The saturation field of the Hubbard model on the chain of face-sharing octahedra

Spin-½ electrons move on an infinite one-dimensional lattice with sites A, B and C in each cell. Each cell's bonds, with the far end's cell offset in brackets, are of two types:
  α (in triangles): A–B, A–C, B–C, with t = 1
  β (between triangles): A–B(1), A–C(1), B–A(1), B–C(1), C–A(1), C–B(1), with t = 0.5
Each site has six bonds.

  H = −Σ_bonds t T_ij + Σ_sites U d_i,

with T_ij = Σ_σ (c†_iσ c_jσ + h.c.), n_i = n_i↑ + n_i↓ and d_i = n_i↑ n_i↓. Here U = 3. There is n = 1 electron per site. A field adds −ω times the total Sᶻ. What is the least ω = ω_c at which the state with all spins up is a ground state?

Bounds are rounded outwards (lower ones down, upper ones up), and Lanczos's values of Δ up. Percentages come from the printed bounds.

A lower bound on ω_c. The polarized state cannot hop, and is an eigenstate of H with energy 0 per site. If one flipped spin changes H by Δ, a dilute gas of them wins for ω < −Δ. Apply −S⁻_A − 3 S⁻_B + 4 S⁻_C, summed over the cells R with phase exp(ikR) at k = 0. Lanczos's recursion from this state has the diagonal elements 0, 3, 3, 3, 3 and squared couplings 9, 17.25, 5.25, 7929/644. Two vectors give Δ = 1.5 − √(2.25 + 9) ≤ −1.8541, and further ones −2.9500, −3.1362 and −3.2332.
A larger basis has every configuration, up to translation, that H reaches in a few steps from a flip within one site. With 153 of them, the lowest Δ is about −3.299 at k = 0, −3.220 at π/6, −2.993 at π/3, −2.656 at π/2, −2.278 at 2π/3, −1.967 at 5π/6 and −1.845 at π. At k = 0 the proved bounds are:
steps | configurations | ω_c is at least
1 | 21 | 2.3781
2 | 45 | 3.1918
3 | 63 | 3.2620
4 | 81 | 3.2854
6 | 117 | 3.2975
9 | 171 | 3.2996
12 | 225 | 3.2997
The flip can also fall apart. A hole at k = 0 changes H by at most −2.0000, and a distant down electron at k = 0 by at most −1.0000, so ω_c ≥ 3, which is no better.

An upper bound. Spread the terms of one cell of H − ωSᶻ − μ Σ n_i over equivalent places in a cluster operator h, or in several (I, II, …). The whole is then a positive sum of symmetric copies of these, so if all spins up is lowest in each, it is an exact ground state. The table has the least ω for which this was proved, with each type of term's total shared equally and with the shares optimized. In equal sharing, each of several clusters counts once for every symmetric copy that it has per cell. All sites are equivalent. Sites are named by position, so B1 is site B of cell 1.
row | sites | bonds | equal weights | optimized | excess over 3.2997 | seconds
(a) | A0 B0; A0 B1 | 1α; 1β | 10.594 | 6.640 | 101% | <0.1
(b) | A0 B0 C1 | 1α 2β | 5.498 | 4.500 | 36% | <0.1
(c) | A0 B0 C0 A1 | 3α 2β | 4.950 | 4.027 | 22% | 0.2
(d) | A0 B0 C0 A1 B1 | 4α 4β | 4.323 | 3.865 | 17% | 0.2
(e) | A0 A1 B1 C1 A2 | 3α 4β | 4.906 | 3.871 | 17% | 0.2
(f) | A0 B0 C0 A1 B1 C1 | 6α 6β | 3.753 | 3.753 | 14% | 0.5
(g) | A0 B0 C0 A1 B1 C1 A2 | 6α 8β | 4.081 | 3.668 | 11% | 3
(h) | A0 B0 A1 B1 C1 A2 B2 | 5α 8β | 4.533 | 3.672 | 11% | 3

Row (a), with sites numbered from 1 as listed, has bonds α 12 in I and β 12 in II. At ω = 6.64 and μ = 0.894, take
  h on I = −3 T_12 + 4.499(d_1 + d_2)/2 − 1.07(n_1 + n_2)/2 − 9.96(Sᶻ_1 + Sᶻ_2)/2.
  h on II = −3 T_12 + 4.501(d_1 + d_2)/2 − 1.612(n_1 + n_2)/2 − 9.96(Sᶻ_1 + Sᶻ_2)/2.
All spins up has −6.05 and −6.592. With Sᶻ lower by ½, 1, 3/2, … the lowest levels exceed that by about 0.03, 0.0002, 5.01, 9.96 on I; 0.30, 0.0007, 5.28, 9.96 on II. So ω_c ≤ 6.64.

Row (b) has bonds α 12, β 13 23. At ω = 4.5 and μ = 1.089, take
  h = −3 T_12 − 3(T_13 + T_23)/2 + 8.832(d_1 + d_2)/2 + 0.168 d_3 − 3.836(n_1 + n_2)/2 + 0.569 n_3 − 10.753(Sᶻ_1 + Sᶻ_2)/2 − 2.747 Sᶻ_3.
All spins up has −10.017. The levels exceed that by about 0.03, 0.0003, 0.05, 3.19, 9.11, 13.50. So ω_c ≤ 4.5.

Row (d) has bonds α 12 13 23 45, β 15 24 34 35. At ω = 3.87 and μ = 0.783, take
  h = −0.496 T_12 − 2.007(T_13 + T_23)/2 − 0.497 T_45 − 0.993(T_15 + T_24)/2 − 2.007(T_34 + T_35)/2 + 2.692(d_1 + d_2)/2 + 3.615 d_3 + 2.693(d_4 + d_5)/2 − 0.687(n_1 + n_2)/2 − 0.974 n_3 − 0.688(n_4 + n_5)/2 − 3.864(Sᶻ_1 + Sᶻ_2)/2 − 3.881 Sᶻ_3 − 3.865(Sᶻ_4 + Sᶻ_5)/2.
All spins up has −8.154. The levels exceed that by about 0.08, 0.003, 0.05, 1.13, 1.88, 3.00, 3.76, 5.53, 9.20, 11.61. So ω_c ≤ 3.87. The table's 3.865 has a separate certificate, not shown, with less rounded coefficients.

Row (f) has bonds α 12 13 23 45 46 56, β 15 16 24 26 34 35. At ω = 3.76 and μ = 0.692, take
  h = −3(T_12 + T_13 + T_23 + T_45 + T_46 + T_56)/6 − 3(T_15 + T_16 + T_24 + T_26 + T_34 + T_35)/6 + 9(d_1 + d_2 + d_3 + d_4 + d_5 + d_6)/6 − 2.076(n_1 + n_2 + n_3 + n_4 + n_5 + n_6)/6 − 11.28(Sᶻ_1 + Sᶻ_2 + Sᶻ_3 + Sᶻ_4 + Sᶻ_5 + Sᶻ_6)/6.
All spins up has −7.716. The levels exceed that by about 0.09, 0.004, 0.006, 1.05, 1.82, 2.89, 3.70, 4.81, 5.65, 7.52, 9.49, 11.28. So ω_c ≤ 3.76. The table's 3.753 has a separate certificate.

Row (g) is best, and equal weights reach only 3.753. Result: 3.2997 ≤ ω_c ≤ 3.668. So no larger complex can lie more than 0.3683 per flip below the best of the trial states. The upper bound comes from row (g), by a separate certificate that is not shown.